Building Bazley's bound for ¹A₁, ³B₂ and ¹B₂ in B₃¹³⁺ (isosceles triangle with apex angle 90°, R = 1 bohr)

Two electrons move in the continuum around fixed nuclei: B(1) and B(3) are each a distance R from B(2), at an angle of 90°, where R = 1. In atomic units Ĥ = h₁ + h₂ + 1/r₁₂, with h = −∇²/2 − 5/r_B(1) − 5/r_B(2) − 5/r_B(3). Energies omit the nuclear repulsion, 2·25/1 + 25/1.4142 ≈ 67.678. The point group is C2v, with B(1) at (0, 0.71, −0.24), B(2) at (0, 0, 0.47) and B(3) at (0, −0.71, −0.24). In each of the sectors ¹A₁ (totally symmetric), ³B₂ (transforming like y) and ¹B₂, the levels are E₀ ≤ E₁ ≤ …, with each multiplet counted once. Which configurations carry the lower bound on E₀?

Bounds are rounded outwards (lower ones down, upper ones up). Gaps and percentages come from the printed numbers.

The states of h below −5.74 are counted by the eigenvalues above 1 of its Birman–Schwinger kernel. Expanding that in 1950 Sturmians, with a bound on the rest, shows that eigenvalue number 26 is at most 0.982, so there are only 25: 11×a₁ + 6×b₂ + 5×b₁ + 3×a₂. Gaussian orbitals |i⟩ approximate those, and 2×b₁ + 4×b₂ + 5×a₁ + a₂ more, marked °, allow for correlation. Bounds on their residuals prove h ≥ Σ eᵢ|i⟩⟨i| − 5.74(1 − P), where P projects on all 37. These are the main ones used below, with their radius about the centre of charge, their mean inverse distance from each kind of centre (which shows where they sit) and their e:

orbital | √⟨r²⟩ | ⟨1/r_B(1)⟩ | ⟨1/r_B(2)⟩ | e
1a₁ | 0.582 | 1.34 | 4.09 | −22.984
1b₂ | 0.789 | 2.88 | 1.04 | −21.101
2a₁ | 0.756 | 2.52 | 2.02 | −20.838
3a₁ | 0.722 | 1.45 | 1.49 | −12.836
2b₂ | 0.87 | 1.22 | 1.61 | −11.805
5a₁ | 1.1 | 0.92 | 1.25 | −10.229
3b₂ | 1.3 | 1.08 | 0.84 | −9.064
11a₁ | 1.8 | 0.64 | 0.83 | −5.956
7b₂° | 1.3 | 1.34 | 1.00 | −5.219
8b₂° | 1.2 | 2.22 | 0.85 | −4.213
16a₁° | 1.2 | 1.14 | 3.68 | −1.802

Without repulsion a configuration has its bare energy, the sum of its e. A state with an electron outside P is only known to lie above −22.984 − 5.74 = −28.724, a ceiling on every bound from these orbitals. Bazley's projection restores part of the repulsion: by Cauchy–Schwarz, 1/r₁₂ is at least the operator that is (Q r₁₂ Q)⁻¹ on a set Q of configurations and 0 elsewhere, so that replacement lowers every level. A bound is set either by an eigenvalue of the matrix inside Q or by something left outside. Q starts from the lowest configuration. Each later step adds the lowest one outside if that holds the bound down, and otherwise the one that gains most at that step. The first few give a certificate: with their bare energies D on a diagonal and a rounded matrix M ≥ Q r₁₂ Q, completing squares in D + M⁻¹ − x leaves as many negative ones as there are eigenvalues below x. That is done with the exact M⁻¹ and shown rounded, without terms under 0.0005, and rounding M and x can leave it a little below the table's row for the same configurations. The conclusions use each table's last row, and not these short certificates.

¹A₁ has 16·17/2 (a₁⊗a₁) + 10·11/2 (b₂⊗b₂) + 7·8/2 (b₁⊗b₁) + 4·5/2 (a₂⊗a₂) = 229 configurations. From above, 256 correlated Gaussians give −43.9776, which leaves 1.9904 to recover from bare (1a₁)².

added to Q | its bare energy | bound set by | E₀ ≥ | recovered
(1a₁)² | −22.984 − 22.984 = −45.968 | Q's matrix | −44.353 | 81.1%
1a₁ 2a₁ | −22.984 − 20.838 = −43.822 | Q's matrix | −44.299 | 83.9%
(2a₁)² | −20.838 − 20.838 = −41.676 | Q's matrix | −44.273 | 85.2%
(1b₂)² | −21.101 − 21.101 = −42.202 | Q's matrix | −44.247 | 86.5%
1a₁ 5a₁ | −22.984 − 10.229 = −33.213 | Q's matrix | −44.225 | 87.6%
1a₁ 16a₁° | −22.984 − 1.802 = −24.786 | Q's matrix | −44.213 | 88.2%
1a₁ 11a₁ | −22.984 − 5.956 = −28.940 | Q's matrix | −44.206 | 88.5%
all 229 |  | Q's matrix | −44.110 | 93.3%

For the first three, with x = −44.276:

rows of M | rows of M⁻¹, to four decimals | diagonal of D + M⁻¹ − x
0.620  −0.241  −0.114 | 1.8802  0.5775  0.2326 | 0.1882
−0.241  0.789  −0.011 | 0.5775  1.4450  0.0861 | 1.8990
−0.114  −0.011  0.949 | 0.2326  0.0861  1.0827 | 3.6827

The quadratic form is about 3.683(v₃ + 0.063v₁ + 0.023v₂)² + 1.897(v₂ + 0.302v₁)² + 0.0009v₁². Outside Q nothing is below (1b₂)² at −42.202, so E₀ ≥ −44.276, against the table's −44.273.

³B₂ has 16·10 (a₁⊗b₂) + 7·4 (b₁⊗a₂) = 188 configurations. From above, 256 correlated Gaussians give −43.0214, which leaves 1.0636 to recover from bare 1a₁ 1b₂.

added to Q | its bare energy | bound set by | E₀ ≥ | recovered
1a₁ 1b₂ | −22.984 − 21.101 = −44.085 | Q's matrix | −43.166 | 86.4%
1b₂ 3a₁ | −21.101 − 12.836 = −33.937 | Q's matrix | −43.153 | 87.6%
2a₁ 2b₂ | −20.838 − 11.805 = −32.643 | Q's matrix | −43.143 | 88.6%
1b₂ 2a₁ | −21.101 − 20.838 = −41.939 | Q's matrix | −43.136 | 89.2%
1a₁ 3b₂ | −22.984 − 9.064 = −32.048 | Q's matrix | −43.130 | 89.8%
1a₁ 7b₂° | −22.984 − 5.219 = −28.203 | Q's matrix | −43.125 | 90.3%
1a₁ 2b₂ | −22.984 − 11.805 = −34.789 | Q's matrix | −43.123 | 90.4%
all 188 |  | Q's matrix | −43.102 | 92.4%

For the first three, with x = −43.145:

rows of M | rows of M⁻¹, to four decimals | diagonal of D + M⁻¹ − x
1.089  −0.131  −0.112 | 0.9430  0.1234  0.0963 | 0.0030
−0.131  1.003  −0.002 | 0.1234  1.0131  0.0144 | 10.2211
−0.112  −0.002  1.099 | 0.0963  0.0144  0.9198 | 11.4218

The quadratic form is about 11.422(v₃ + 0.008v₁ + 0.001v₂)² + 10.221(v₂ + 0.012v₁)² + 0.0007v₁². Outside Q nothing is below 1b₂ 2a₁ at −41.939, so E₀ ≥ −43.145, against the table's −43.143.

¹B₂ has 16·10 (a₁⊗b₂) + 7·4 (b₁⊗a₂) = 188 configurations. From above, 256 correlated Gaussians give −42.7379, which leaves 1.3471 to recover from bare 1a₁ 1b₂.

added to Q | its bare energy | bound set by | E₀ ≥ | recovered
1a₁ 1b₂ | −22.984 − 21.101 = −44.085 | Q's matrix | −42.959 | 83.6%
1b₂ 2a₁ | −21.101 − 20.838 = −41.939 | Q's matrix | −42.910 | 87.2%
1a₁ 2b₂ | −22.984 − 11.805 = −34.789 | Q's matrix | −42.895 | 88.3%
1a₁ 3b₂ | −22.984 − 9.064 = −32.048 | Q's matrix | −42.882 | 89.3%
1a₁ 7b₂° | −22.984 − 5.219 = −28.203 | Q's matrix | −42.873 | 90.0%
1b₂ 5a₁ | −21.101 − 10.229 = −31.330 | Q's matrix | −42.865 | 90.6%
1a₁ 8b₂° | −22.984 − 4.213 = −27.197 | Q's matrix | −42.862 | 90.8%
all 188 |  | Q's matrix | −42.831 | 93.1%

For the first three, with x = −42.897:

rows of M | rows of M⁻¹, to four decimals | diagonal of D + M⁻¹ − x
0.889  −0.244  −0.118 | 1.2867  0.5303  0.1224 | 0.0987
−0.244  0.571  0.091 | 0.5303  2.0004  −0.1412 | 2.9584
−0.118  0.091  0.846 | 0.1224  −0.1412  1.2143 | 9.3223

The quadratic form is about 9.322(v₃ + 0.013v₁ − 0.015v₂)² + 2.956(v₂ + 0.180v₁)² + 0.0013v₁². Outside Q nothing is below 1b₂ 3a₁ at −33.937, so E₀ ≥ −42.897, against the table's −42.895.

Taking out of the full Q every configuration with an orbital of one symmetry lowers the bounds by:

orbitals | ¹A₁ | ³B₂ | ¹B₂
a₁ | 1.858 (to bare (1a₁)²) | 0.983 (to bare 1a₁ 1b₂) | 1.254 (to bare 1a₁ 1b₂)
b₂ | 0.051 | 0.983 (to bare 1a₁ 1b₂) | 1.254 (to bare 1a₁ 1b₂)
b₁ | 0.013 | 0.001 | 0.005
a₂ | 0.001 | 0.001 | 0.005

The full bounds took 46 s. In the vector that attains each (uncertified), the slack comes from the projected repulsion and from replacing h by e. Those two parts reach from the unrounded bound up to that vector's own true energy, and so need not add up to the gap to the Gaussians' upper bound. That gap is also given relative to the ionization energy (the ion's ground energy, from a separate trial function, less this level's upper bound: −22.961 + 43.977 = 21.016 for ¹A₁, −22.961 + 43.021 = 20.060 for ³B₂, −22.961 + 42.737 = 19.776 for ¹B₂).

sector | leading weights | true − projected repulsion | ⟨h₁ + h₂⟩ − bare | gap
¹A₁ | (1a₁)² 0.878, 1a₁ 2a₁ 0.107, (2a₁)² 0.0070 | 1.6441 − 1.5575 = 0.0866 | 0.0568 | 0.1324 (0.63%)
³B₂ | 1a₁ 1b₂ 0.996, 1b₂ 2a₁ 0.0034, 1b₂ 3a₁ 0.00015 | 0.9751 − 0.9706 = 0.0045 | 0.0772 | 0.0806 (0.40%)
¹B₂ | 1a₁ 1b₂ 0.959, 1b₂ 2a₁ 0.039, 1a₁ 2b₂ 0.00036 | 1.1833 − 1.1598 = 0.0235 | 0.0735 | 0.0931 (0.47%)